Magnetization curves of an Ising model on the triangular lattice, with J₁, J₂, J₃, J₄ and J₅

The infinite triangular lattice consists of the integer points (x, y), with metric R² = x² + xy + y². Each site has a spin σ = ±1, and H = Σ J σᵢσⱼ, counting each pair once, with couplings labelled by symmetry class.

class | R² | example | pairs per site
1 | 1 | (0,0) to (1,0) | 3
2 | 3 | (0,0) to (1,1) | 3
3 | 4 | (0,0) to (2,0) | 3
4 | 7 | (0,0) to (2,1) | 6
5 | 9 | (0,0) to (3,0) | 3

Bound the least energy per site E₀ at each magnetization M from 0 to 1, for (J₁, J₂, J₃, J₄, J₅) = (6, −2, −2, 1, 1), (10, −10, 4, 10, 7), (8, 1, 1, 2, 1) and (20, 3, 1, 2, 2).

With spatial averages M = ⟨σ⟩ and C = ⟨σᵢσⱼ⟩, the energy per site is E = 3J₁C₁ + 3J₂C₂ + 3J₃C₃ + 6J₄C₄ + 3J₅C₅. An inequality that holds in every state of a small cluster can be averaged over all the cluster's symmetry images. That makes it a linear constraint on these moments in any configuration, periodic or not. Below, a, b, c, … are the values on a cluster's sites, in order, and brackets give the classes of their pairs. Coexisting domains of two structures attain the chord between their points (M, E). Kanamori's method proves a chord to be E₀ by writing E minus the chord as a sum of nonnegative terms.

For (6, −2, −2, 1, 1), E = 18C₁ − 6C₂ − 6C₃ + 6C₄ + 3C₅. A search of periodic cells suggests these structures, with moments (M, C₁, C₂, C₃, C₄, C₅):
I: σ = −1 only where y ≡ 0 mod 2 (2-site cell); (0, −1/3, −1/3, 1, −1/3, −1/3); E = −13
II: σ = −1 only where x − y ≡ 0 mod 3 (3-site √3×√3 cell); (1/3, −1/3, 1, −1/3, −1/3, 1); E = −9
III: σ = −1 only at (0,0), with periods (2,0), (0,2) (4-site 2×2 cell); (1/2, 0, 0, 1, 0, 0); E = −6
IV: σ = +1 everywhere; (1, 1, 1, 1, 1, 1); E = 15

On the equilateral triangle a (3,0), b (0,1), c (1,3) [all pairs in class 4], ⟨(a+b+c)²⟩ = 3 + 6C₄ ≥ 1, as the sum is odd, so L₁ = 1 + 3C₄ ≥ 0.
On the rhombus a (0,0), b (1,0), c (0,1), d (1,1) [ab, ac, bc, bd, cd in class 1; ad in 2], ⟨(a+b+c+d−1)²⟩ = 5 − 8M + 10C₁ + 2C₂ ≥ 1, so L₂ = 2 − 4M + 5C₁ + C₂ ≥ 0.
On a (0,−1), b (−1,0), c (1,0), d (2,0), e (0,1) [ab, cd, ce in 1; ac, be, de in 2; ae, bc in 3; ad in 4; bd in 5], ⟨(a+b−c+d−e)²⟩ = 5 + 2C₁ − 6C₂ − 4C₃ + 2C₄ + 2C₅ ≥ 1, so L₃ = 2 + C₁ − 3C₂ − 2C₃ + C₄ + C₅ ≥ 0.
Chord I–II is exact, as E − (12M − 13) = L₁ + 3L₂ + 3L₃ ≥ 0.
On (0,0), (2,1) [in class 4], L₄ = ⟨(1−a)(1−b)⟩ = 1 − 2M + C₄ ≥ 0.
Chord II–III is exact, as E − (18M − 15) = 3L₂ + 3L₃ + 3L₄ ≥ 0.
On (0,0), (1,1) [in class 2], L₅ = ⟨(1−a)(1−b)⟩ = 1 − 2M + C₂ ≥ 0.
On (0,0), (1,0) [in class 1], L₆ = ⟨(1−a)(1−b)⟩ = 1 − 2M + C₁ ≥ 0.
Chord III–IV is exact, as E − (42M − 27) = 3L₃ + 3L₄ + 3L₅ + 15L₆ ≥ 0.

So in a field, with energy E − hM, M = 0 for 0 < h < 12, M = 1/3 for 12 < h < 18, M = 1/2 for 18 < h < 42 and M = 1 for h > 42. A linear program at fixed M also bounds E₀, starting from the range that the one-site moment leaves each term alone (Fréchet's inequalities). The table gives its bound at the M of I, II and III as larger clusters are admitted, and the worst gap there, relative to the 13 by which I beats a random arrangement with the same M, which has E = 0.

M | 0 | 1/3 | 1/2 | gap
each term alone (Fréchet) | −39 | −21 | −12 | 200%
plus L on ≤ 3 sites | −35 | −21 | −12 | 169%
plus L on ≤ 4 sites | −139/5 | −21 | −12 | 114%
plus L on ≤ 5 sites | −13 | −9 | −6 | 0

For (10, −10, 4, 10, 7), E = 30C₁ − 30C₂ + 12C₃ + 60C₄ + 21C₅. The candidates are:
V: σ = −1 only where x − y ≡ 0, 1, 3, 6 mod 8 (8-site cell); (0, −1/3, 2/3, −1/3, −1/3, 1/3); E = −47
II: M = 1/3, E = −43
VI: σ = −1 only where x − y ≡ 0, 3 mod 10 (10-site cell); (3/5, 1/5, 11/15, 1/5, 1/5, 7/15); E = 41/5
IV: M = 1, E = 93

On (0,0), (3,0), (1,1) [ac, bc in 2; ab in 5], (a+b−c)² ≥ 1 gives L₇ = 1 − 2C₂ + C₅ ≥ 0.
On (0,0), (2,0), (0,2) [all pairs in class 3], (a+b+c)² ≥ 1 gives L₈ = 1 + 3C₃ ≥ 0.
On (0,0), (1,0), (0,1) [all pairs in class 1], (a+b+c)² ≥ 1 gives L₉ = 1 + 3C₁ ≥ 0.
On a (1,0), b (3,0), c (0,1), d (3,1), e (0,3), f (1,3), add these lines, whose means follow the arrows:
  −(a + b + c + d + e + f) → −6M
  ac + bd + ef → 3C₁
  ab + ce + df → 3C₃
  ad + ae + bc + bf + cf + de → 6C₄
  af + be + cd → 3C₅
Over 2⁶ states the least sum is −3, so L₁₀ = 1 − 2M + C₁ + C₃ + 2C₄ + C₅ ≥ 0.
Chord V–II is exact, as E − (12M − 47) = 16L₁ + 15L₇ + 2L₈ + 8L₉ + 6L₁₀ ≥ 0.
On (0,0), (2,0) [in class 3], L₁₁ = ⟨(1−a)(1−b)⟩ = 1 − 2M + C₃ ≥ 0.
On the sites of L₁₀, add:
  −3(a + b + c + d + e + f) → −18M
  ac + bd + ef → 3C₁
  ab + ce + df → 3C₃
  ad + ae + bc + bf + cf + de → 6C₄
  af + be + cd → 3C₅
Over 2⁶ states the least sum is −7, so L₁₂ = 7 − 18M + 3C₁ + 3C₃ + 6C₄ + 3C₅ ≥ 0.
Chord II–VI is exact, as E − (192M − 107) = 48L₄ + 24L₆ + 15L₇ + 6L₁₁ + 2L₁₂ ≥ 0.
On the centred triangle a (0,0), b (3,0), c (1,1), d (0,3) [ac, bc, cd in 2; ab, ad, bd in 5], ⟨(a+b−c+d−1)²⟩ = 5 − 4M − 6C₂ + 6C₅ ≥ 1, so L₁₃ = 2 − 2M − 3C₂ + 3C₅ ≥ 0.
Chord VI–IV is exact, as E − (212M − 119) = 60L₄ + 30L₆ + 9L₇ + 12L₁₁ + 4L₁₃ ≥ 0.
So M = 0 for 0 < h < 12, M = 1/3 for 12 < h < 192, M = 3/5 for 192 < h < 212 and M = 1 for h > 212.

For (8, 1, 1, 2, 1), E = 24C₁ + 3C₂ + 3C₃ + 12C₄ + 3C₅. The candidates are:
I: M = 0, E = −11
II: M = 1/3, E = −7
III: M = 1/2, E = 3
VII: σ = −1 only at (0,0), (2,0), with periods (2,2), (−2,4) (12-site 2√3×2√3 cell); (2/3, 1/3, 1/3, 2/3, 1/3, 1/3); E = 16
VIII: σ = −1 only where x − y ≡ 0 mod 7 (7-site cell); (5/7, 3/7, 13/21, 3/7, 3/7, 3/7); E = 139/7
IX: σ = −1 only at (0,0), with periods (2,2), (−2,4) (12-site 2√3×2√3 cell); (5/6, 2/3, 2/3, 2/3, 2/3, 2/3); E = 30
IV: M = 1, E = 45

On a (0,−1), b (1,−1), c (2,−1), d (−1,0), e (0,0), f (1,0), g (2,0), k (−1,1), l (0,1), m (1,1), o (−1,2), p (0,2), add:
  −(e + f + l) − 5(b + k + m) − 7(a + c + d + g + o + p) → −60M
  6(ad + cg + op) + 4(ab + bc + dk + gm + ko + mp) + ae + be + bf + cf + de + ef + ek + el + fg + fl + fm + kl + lm + lo + lp → 57C₁
  2(ak + bd + bg + cm + kp + mo) + bl + em + fk → 15C₂
  4(ac + do + gp) + bk + bm + km → 15C₃
  5(ag + am + ao + bo + bp + cd + ck + cp + dm + dp + gk + go) → 60C₄
  5(ap + co + dg) → 15C₅
Over 2¹² states the least sum is −34, so L₁₄ = 34 − 60M + 57C₁ + 15C₂ + 15C₃ + 60C₄ + 15C₅ ≥ 0.
Chord I–II is exact, as E − (12M − 11) = (21/5)L₉ + (1/5)L₁₄ ≥ 0.
On a (0,−1), b (−1,0), c (2,0), d (1,1), e (0,2) [ab, cd, de in 1; ce in 3; ac, ad, bd, be in 4; ae, bc in 5], ⟨(a+b+c+d+e−2)²⟩ = 9 − 20M + 6C₁ + 2C₃ + 8C₄ + 4C₅ ≥ 1, so L₁₅ = 4 − 10M + 3C₁ + C₃ + 4C₄ + 2C₅ ≥ 0.
On a (0,0), b (1,0), c (2,0), d (0,1), e (1,1) [ab, ad, bc, bd, be, ce, de in 1; ae, cd in 2; ac in 3], ⟨(a+b+c+d+e−2)²⟩ = 9 − 20M + 14C₁ + 4C₂ + 2C₃ ≥ 1, so L₁₆ = 4 − 10M + 7C₁ + 2C₂ + C₃ ≥ 0.
Chord II–III is exact, as E − (60M − 27) = 6L₄ + 9L₆ + (3/2)L₁₅ + (3/2)L₁₆ ≥ 0.
On (0,0), (3,0) [in class 5], L₁₇ = ⟨(1−a)(1−b)⟩ = 1 − 2M + C₅ ≥ 0.
On a (1,0), b (2,0), c (3,0), d (0,1), e (3,1), f (0,2), g (0,3), k (1,3), add:
  −5(a + b + c + d + e + f + g + k) → −40M
  ab + ad + bc + ce + df + fg + gk → 7C₁
  af + bd + be + fk → 4C₂
  ac + bf + dg + ek → 4C₃
  ae + ag + bg + bk + cd + cf + ck + dk + ef + eg → 10C₄
  ak + cg + de → 3C₅
Over 2⁸ states the least sum is −16, so L₁₈ = 16 − 40M + 7C₁ + 4C₂ + 4C₃ + 10C₄ + 3C₅ ≥ 0.
Chord III–VII is exact, as E − (78M − 36) = (9/2)L₄ + (75/4)L₆ + (3/4)L₁₇ + (3/4)L₁₈ ≥ 0.
On a (1,0), b (2,0), c (3,0), d (0,1), e (3,1), f (0,2), g (2,2), k (0,3), l (1,3), add:
  −6(a + b + c + d + e + f + g + k + l) → −54M
  ab + ad + bc + ce + df + eg + fk + gl + kl → 9C₁
  af + bd + be + cg + fl + gk → 6C₂
  ac + bf + bg + dk + el + fg → 6C₃
  ae + ag + ak + bk + bl + cd + cf + cl + dg + dl + ef + ek → 12C₄
  al + ck + de → 3C₅
Over 2⁹ states the least sum is −22, so L₁₉ = 22 − 54M + 9C₁ + 6C₂ + 6C₃ + 12C₄ + 3C₅ ≥ 0.
Chord VII–VIII is exact, as E − (81M − 38) = 6L₄ + (39/2)L₆ + (3/2)L₁₇ + (1/2)L₁₉ ≥ 0.
On the sites of L₁₄, add:
  −9(a + b + c + d + e + f + g + k + l + m + o + p) → −108M
  ab + ad + ae + bc + be + bf + cf + cg + de + dk + ef + ek + el + fg + fl + fm + gm + kl + ko + lm + lo + lp + mp + op → 24C₁
  af + ak + bd + bg + bl + ce + cm + dl + em + eo + fk + fp + gl + kp + mo → 15C₂
  ac + al + bk + bm + cl + df + do + eg + ep + fo + gp + km → 12C₃
  ag + am + ao + bo + bp + cd + ck + cp + dm + dp + gk + go → 12C₄
  ap + co + dg → 3C₅
Over 2¹² states the least sum is −46, so L₂₀ = 46 − 108M + 24C₁ + 15C₂ + 12C₃ + 12C₄ + 3C₅ ≥ 0.
Chord VIII–IX is exact, as E − ((426/5)M − 41) = (48/5)L₄ + (96/5)L₆ + (3/5)L₁₁ + (12/5)L₁₇ + (1/5)L₂₀ ≥ 0.
Chord IX–IV is exact, as E − (90M − 45) = 12L₄ + 3L₅ + 24L₆ + 3L₁₁ + 3L₁₇ ≥ 0.
So M = 0 for 0 < h < 12, M = 1/3 for 12 < h < 60, M = 1/2 for 60 < h < 78, M = 2/3 for 78 < h < 81, M = 5/7 for 81 < h < 426/5, M = 5/6 for 426/5 < h < 90 and M = 1 for h > 90.

For (20, 3, 1, 2, 2), E = 60C₁ + 9C₂ + 3C₃ + 12C₄ + 6C₅. The candidates are:
I: M = 0, E = −26
X: σ = −1 only where x − y ≡ 0, 2, 4 mod 7 (7-site cell); (1/7, −1/3, 5/21, 5/21, −1/7, −1/3); E = −146/7
II: M = 1/3, E = −10
III: M = 1/2, E = 3
VII: M = 2/3, E = 31
IX: M = 5/6, E = 60
IV: M = 1, E = 90

On the sites of L₁₅, ⟨(a+b+c+d+e)²⟩ = 5 + 6C₁ + 2C₃ + 8C₄ + 4C₅ ≥ 1, so L₂₁ = 2 + 3C₁ + C₃ + 4C₄ + 2C₅ ≥ 0.
Chord I–X is exact, as E − (36M − 26) = 9L₂ + 2L₉ + 3L₂₁ ≥ 0.
On the sites of L₁₄, add:
  −2(b + e + f + k + l + m) − 3(a + c + d + g + o + p) → −30M
  2(ad + cg + op) + ab + ae + bc + be + bf + cf + de + dk + ef + ek + el + fg + fl + fm + gm + kl + ko + lm + lo + lp + mp → 27C₁
  ak + bd + bg + cm + kp + mo → 6C₂
  ac + do + gp → 3C₃
  ag + ao + cd + cp + dp + go → 6C₄
  ap + co + dg → 3C₅
Over 2¹² states the least sum is −13, so L₂₂ = 13 − 30M + 27C₁ + 6C₂ + 3C₃ + 6C₄ + 3C₅ ≥ 0.
Chord X–II is exact, as E − (57M − 29) = (33/5)L₂ + L₃ + (41/20)L₁₀ + (1/30)L₁₄ + (49/60)L₂₂ ≥ 0.
Chord II–III is exact, as E − (78M − 36) = 9L₂ + 6L₆ + 3L₁₅ ≥ 0.
Chord III–VII is exact, as E − (168M − 81) = (9/2)L₄ + 6L₅ + (219/4)L₆ + (15/4)L₁₇ + (3/4)L₁₈ ≥ 0.
Chord VII–IX is exact, as E − (174M − 85) = 9L₄ + (21/4)L₅ + 54L₆ + (21/4)L₁₇ + (1/4)L₂₀ ≥ 0.
Chord IX–IV is exact, as E − (180M − 90) = 12L₄ + 9L₅ + 60L₆ + 3L₁₁ + 6L₁₇ ≥ 0.
So M = 0 for 0 < h < 36, M = 1/7 for 36 < h < 57, M = 1/3 for 57 < h < 78, M = 1/2 for 78 < h < 168, M = 2/3 for 168 < h < 174, M = 5/6 for 174 < h < 180 and M = 1 for h > 180. At M = 0 the linear program's bound, with Fréchet's inequalities always kept, drops from −26 to −29 without L₂, −7198/263 without L₉ and −28 without L₂₁. No other single L matters there.

The searches whose results were kept took 2 s.